Casimir bounds for Cr₁₆ as a ring of 16 with second-neighbour bonds

All 16 sites are Cr³⁺ (s = 3/2). H = Σ J Sᵢ·Sⱼ over 32 bonds (model values, cm⁻¹):
J = 12 on 1–3, 1–15, 2–4, 2–16, 3–5, 4–6, 5–7, 6–8, 7–9, 8–10, 9–11, 10–12, 11–13, 12–14, 13–15, 14–16
J = 10 on 1–2, 1–16, 2–3, 3–4, 4–5, 5–6, 6–7, 7–8, 8–9, 9–10, 10–11, 11–12, 12–13, 13–14, 14–15, 15–16
Bound E₀, the lowest of its 4.3×10⁹ energies, by splitting H into solvable pieces.

Bounds are rounded outwards (lower ones down, upper ones up). Gaps, the slack and its shares come from the printed numbers.

If H is a sum of pieces, E₀ is at least the sum of their lowest eigenvalues. S(A) sums the spins on the sites A, so S(A)² = Σ s(s+1) + 2Σ Sᵢ·Sⱼ. Two such spins of sizes a and b, coupled to c (written a ⊗ b → c), have S(A)·S(B) = [c(c+1) − a(a+1) − b(b+1)]/2. Images are under the 32 symmetries generated by (2 16)(3 15)(4 14)(5 13)(6 12)(7 11)(8 10) and (1 2 3 4 5 6 7 8 9 10 11 12 13 14 15 16).

Minimizing each bond, E₀ ≥ −16×10×(3/2)×(3/2 + 1) − 16×12×(3/2)×(3/2 + 1) = −1320. That would need S₁·S(2,3,15,16) = −4×3.75 = −15, below its minimum −10.5.

A star is a site with some of its neighbours. A linear program shares the couplings among stars:
  4 S₁·S(2,3,15,16) ≥ −4×(3/2)×(6 + 1) = −42 [16 images]
  S₁·S(2,3,15) ≥ −(3/2)×(9/2 + 1) = −8.25 [32 images]
Pairs in several pieces get their full J: 2×4 + 2×1 = 10 on 1–2; 2×4 + 4×1 = 12 on 1–3 (and pairs equivalent by symmetry). So E₀ ≥ −16×42 − 32×8.25 = −936. No weights do better: ⟨Sᵢ·Sⱼ⟩ = −2.25 on 1–2; −3 on 1–3 (and images) obeys all such inequalities at this energy. But it makes S(1,2,3)² = 11.25 + 2×(−2×2.25 − 3) = −3.75, below its minimum 0.75.

Adding triangles:
  3.5 S₁·S(3,15) ≥ −3.5×(3/2)×(3 + 1) = −21 [16 images]
  2.5 S(1,2,3)² ≥ 2.5×(1/2)×(3/2) = 1.875 [16 images]
Pairs in several pieces get their full J: 2×5 = 10 on 1–2; 5 + 2×3.5 = 12 on 1–3 (and pairs equivalent by symmetry). Subtract the squares' s(s+1) terms, 120×3.75 = 450. So E₀ ≥ −16×21 + 16×1.875 − 450 = −756. Bicliques such as S(1,2)·S(3,16) gain nothing.

S(A)², S(B)² and S(A)·S(B) commute, so mixed pieces are solvable too, bonded or not:
  −(7/20) S₁·S(2,4,5,14,16) + (3/40) S(2,4,5,14,16)² is least at 3/2 ⊗ 7/2 → 5: −(7/20)×(21/4) + (3/40)×(63/4) = −21/32 [32 images]
  −(1/10) S(1,2)·S(4,5,14,15) + (3/40) S(1,2)² + (1/40) S(4,5,14,15)² is least at 0 ⊗ 0 → 0: −(1/10)×0 + (3/40)×0 + (1/40)×0 = 0 [16 images]
  −(1/5) S(1,2,3)·S(5,6,7) + (1/10) S(1,2,3)² + (1/10) S(5,6,7)² is least at 1/2 ⊗ 1/2 → 1: −(1/5)×(1/4) + (1/10)×(3/4) + (1/10)×(3/4) = 1/10 [16 images]
  −(3/20) S(1,2,4)·S(5,14,16) + (1/40) S(1,2,4)² + (1/8) S(5,14,16)² is least at 9/2 ⊗ 5/2 → 7: −(3/20)×(45/4) + (1/40)×(99/4) + (1/8)×(35/4) = 1/40 [32 images]
  −(3/20) S(1,3)·S(4,6,8,10) + (1/20) S(1,3)² + (3/40) S(4,6,8,10)² is least at 0 ⊗ 0 → 0: −(3/20)×0 + (1/20)×0 + (3/40)×0 = 0 [32 images]
  −(1/10) S(1,8)·S(2,4,5,7) + (1/40) S(1,8)² + (3/40) S(2,4,5,7)² is least at 0 ⊗ 0 → 0: −(1/10)×0 + (1/40)×0 + (3/40)×0 = 0 [16 images]
  (79/20) S₁·S(2,3,15,16) + (3/4) S(2,3,15,16)² is least at 3/2 ⊗ 3 → 3/2: (79/20)×(−6) + (3/4)×12 = −147/10 [16 images]
  −(1/10) S₁·S₄ ≥ −(1/10)×(3/2)×(3/2) = −9/40 [16 images]
  −(1/10) S₁·S₅ ≥ −(1/10)×(3/2)×(3/2) = −9/40 [16 images]
Pairs in several pieces get their full J: 2×79/20 + 2×3/2 + 4×1/5 + 4×3/20 + 4×1/20 − 2×1/10 − 6×3/20 − 4×7/20 = 10 on 1–2; 2×79/20 + 3/2 + 2×1/4 + 2×1/5 + 14×3/20 + 2×1/10 + 2×1/20 − 2×1/10 − 2×3/20 − 1/5 = 12 on 1–3; 2×3/2 + 4×3/20 + 2×1/20 − 7×1/10 − 8×3/20 − 2×1/5 − 4×7/20 = 0 on 1–4; 3/2 + 8×3/20 − 5×1/10 − 6×3/20 − 3×1/5 − 2×7/20 = 0 on 1–5; 2×1/4 + 3×3/20 + 1/20 − 4×3/20 − 2×1/5 = 0 on 1–6; 4×3/20 + 2×1/20 − 2×1/10 − 2×3/20 − 1/5 = 0 on 1–7; 2×1/4 + 2×3/20 + 2×1/20 − 6×3/20 = 0 on 1–8 (and pairs equivalent by symmetry). Subtract the squares' s(s+1) terms, (532/5)×(15/4) = 399. So E₀ ≥ −32×21/32 + 16×1/10 + 32×1/40 − 16×147/10 − 16×9/40 − 16×9/40 − 399 = −660.

Any state's mean energy bounds E₀ from above. A collinear state with 2, 3, 6, 7, 10, 11, 14, 15 down frustrates 1–16, 2–3, 4–5, 6–7, 8–9, 10–11, 12–13, 14–15 and gives −16×27 − 8×22.5 + 8×22.5 = −432. In a coupled state Sᵢ acts as gᵢS(A) (projection theorem), with g = 1 at first. Joining A to B adds the energy K times the product S(A)·S(B), where K = Σ J gᵢgⱼ over the bonds between them:
  Align S(2,14) to 3: g = 1/2.
  Align S(3,15) to 3: g = 1/2.
  Align S(8,12) to 3: g = 1/2.
  Align S(9,13) to 3: g = 1/2.
  S(2,14) with S₁₆, 3 ⊗ 3/2 → 3/2: product (3.75 − 12 − 3.75)/2 = −6, K = 2×12×(1/2) = 12, energy −72; g scales by (12 − 6)/3.75 = 8/5 and −3/5.
  S₁ with S(3,15), 3/2 ⊗ 3 → 3/2: product (3.75 − 3.75 − 12)/2 = −6, K = 2×12×(1/2) = 12, energy −72; g scales by (3.75 − 6)/3.75 = −3/5 and 8/5.
  S(2,14,16) with S₆, 3/2 ⊗ 3/2 → 3: product (12 − 3.75 − 3.75)/2 = 2.25, K = 0, energy 0; g scales by 1/2 and 1/2.
  S(9,13) with S₁₁, 3 ⊗ 3/2 → 3/2: product (3.75 − 12 − 3.75)/2 = −6, K = 2×12×(1/2) = 12, energy −72; g scales by (12 − 6)/3.75 = 8/5 and −3/5.
  S₅ with S(9,11,13), 3/2 ⊗ 3/2 → 3: product (12 − 3.75 − 3.75)/2 = 2.25, K = 0, energy 0; g scales by 1/2 and 1/2.
  S(5,9,11,13) with S₇, 3 ⊗ 3/2 → 3/2: product (3.75 − 12 − 3.75)/2 = −6, K = 12×(1/2) + 12×(2/5) = 10.8, energy −64.8; g scales by (12 − 6)/3.75 = 8/5 and −3/5.
  S(1,3,15) with S(5,7,9,11,13), 3/2 ⊗ 3/2 → 0: product (0 − 3.75 − 3.75)/2 = −3.75, K = 12×(4/5)×(4/5) + 12×(16/25)×(4/5) = 13.824, energy −51.84.
  S(8,12) with S₁₀, 3 ⊗ 3/2 → 3/2: product (3.75 − 12 − 3.75)/2 = −6, K = 2×12×(1/2) = 12, energy −72; g scales by (12 − 6)/3.75 = 8/5 and −3/5.
  S(2,6,14,16) with S₄, 3 ⊗ 3/2 → 3/2: product (3.75 − 12 − 3.75)/2 = −6, K = 12×(2/5) + 12×(1/2) = 10.8, energy −64.8; g scales by (12 − 6)/3.75 = 8/5 and −3/5.
  S(2,4,6,14,16) with S(8,10,12), 3/2 ⊗ 3/2 → 0: product (0 − 3.75 − 3.75)/2 = −3.75, K = 12×(4/5)×(4/5) + 12×(16/25)×(4/5) = 13.824, energy −51.84.
So E₀ ≤ −4×72 − 2×64.8 − 2×51.84 = −521.28, with S = 0.

method | certified E₀ | relative gap to −565.77
32 bonds | ≥ −1320.00 | 133%
+ 176 stars | ≥ −936.00 | 65%
+ 16 triangles | ≥ −756.00 | 34%
+ 16 bicliques | ≥ −756.00 | 34%
192 pieces as above | ≥ −660.00 | 17%
best mixed pieces found on pairs, ≤ 6 connected sites, stars or bicliques (<0.1 s) | ≥ −647.66 | 14%
SDP, ⟨O†O⟩ ≥ 0 for O linear in the spins (8 moments, <0.1 s) | ≥ −738.73 | 31%
SDP, O quadratic (284 moments, 0.3 s) | ≥ −583.27 | 3.1%
collinear | ≤ −432.00 | 24%
coupled | ≤ −521.28 | 7.9%
matrix-product state (80 multiplets kept, S = 0, 4 s) | ≤ −565.77 | 0

Uncertified ⟨Sᵢ·Sⱼ⟩, averaged over images, in the matrix-product state (coupled state in brackets): −0.27 (0.00) on 1–2, −2.73 (−2.72) on 1–3. The last split's slack, −565.77 + 660 = 94.23, divides among its pieces by how far their means in that state (from unrounded correlations) exceed their minima:
piece | mean | minimum | share with images
−0.15 S(1,2,4)·S(5,14,16) + 0.025 S(1,2,4)² + 0.125 S(5,14,16)² | 0.65 | 0.025 | 21%
3.95 S₁·S(2,3,15,16) + 0.75 S(2,3,15,16)² | −13.5 | −14.7 | 20%
−0.35 S₁·S(2,4,5,14,16) + 0.075 S(2,4,5,14,16)² | −0.22 | −21/32 | 15%
−0.1 S(1,2)·S(4,5,14,15) + 0.075 S(1,2)² + 0.025 S(4,5,14,15)² | 0.77 | 0 | 13%
−0.2 S(1,2,3)·S(5,6,7) + 0.1 S(1,2,3)² + 0.1 S(5,6,7)² | 0.73 | 0.1 | 11%
−0.15 S(1,3)·S(4,6,8,10) + 0.05 S(1,3)² + 0.075 S(4,6,8,10)² | 0.25 | 0 | 8%
−0.1 S(1,8)·S(2,4,5,7) + 0.025 S(1,8)² + 0.075 S(2,4,5,7)² | 0.45 | 0 | 8%
−0.1 S₁·S₄ | −0.04 | −0.225 | 3%
−0.1 S₁·S₅ | −0.17 | −0.225 | 1%